A Coulomb centre in an anisotropic trap

A particle in three dimensions has H = p₁² + p₂² + 4p₃² − 1/r + y² + z², with ħ = 1 and momenta p₁, p₂, p₃ along x, y, z. Enclose its lowest energy E₀.

Bounds are rounded outwards (lower ones down, upper ones up). Gaps and percentages come from the rounded numbers as printed.

Split the coefficient of pᵢ² as sᵢ² + tᵢ². Expanding Σ‖(sᵢ∂ᵢ + κxᵢ/r)ψ‖² ≥ 0 gives Σsᵢ²pᵢ² ≥ (κ/r)Σsᵢ(1 − xᵢ²/r²) − κ², and the last sum is at least that of the two smallest sᵢ, so κ can be set to cancel the Coulomb term. The rest of each kinetic term goes to the trap, as t²p² + w²x² ≥ tw.

All of the kinetic energy: s = (1, 1, 2) needs κ = 1/(1 + 1) = 1/2, so E₀ ≥ −1/4 = −0.25.

One share for all axes: s = (3/5, 3/5, 6/5) leaves t = (4/5, 4/5, 8/5), and needs κ = 1/(3/5 + 3/5) = 5/6, so E₀ ≥ −25/36 + 4/5 + 8/5 = 307/180 > 1.70.

A share for each axis: s = (1, 3/5, 10/13) leaves t = (0, 4/5, 24/13), and needs κ = 1/(3/5 + 10/13) = 65/89, so E₀ ≥ −4225/7921 + 4/5 + 24/13 > 2.11.

A radial state sees the averages over the axes, 2(−∇² + V) with V = r²/3 − 1/(2r); call the bracket's lowest level ε. The state ψ = e^(−a²r²/2) has ⟨rⁿ⁺²⟩/⟨rⁿ⟩ = (n + 3)/(2a²) and ⟨r⟩ = 2/(√π·a), and kinetic energy 3a²/2. So ⟨−∇² + V⟩ = 3a²/2 + 1/(2a²) − a/√π, which has a minimum near a = 0.812, and a = 4/5 gives ε ≤ 24/25 + 25/32 − 4/(5√π) < 1.29. Hence, from the unrounded value, E₀ ≤ 2ε ≤ 1393/400 − 8/(5√π) < 2.58.

So 2.11 ≤ E₀ ≤ 2.58, a gap of 26% of the kinetic energy (1.82). Numerically (uncertified) E₀ ≈ 2.310. On the same scale the lower bounds −0.25, 1.70 and 2.11 miss it by 141%, 34% and 11%, and the upper by 15%.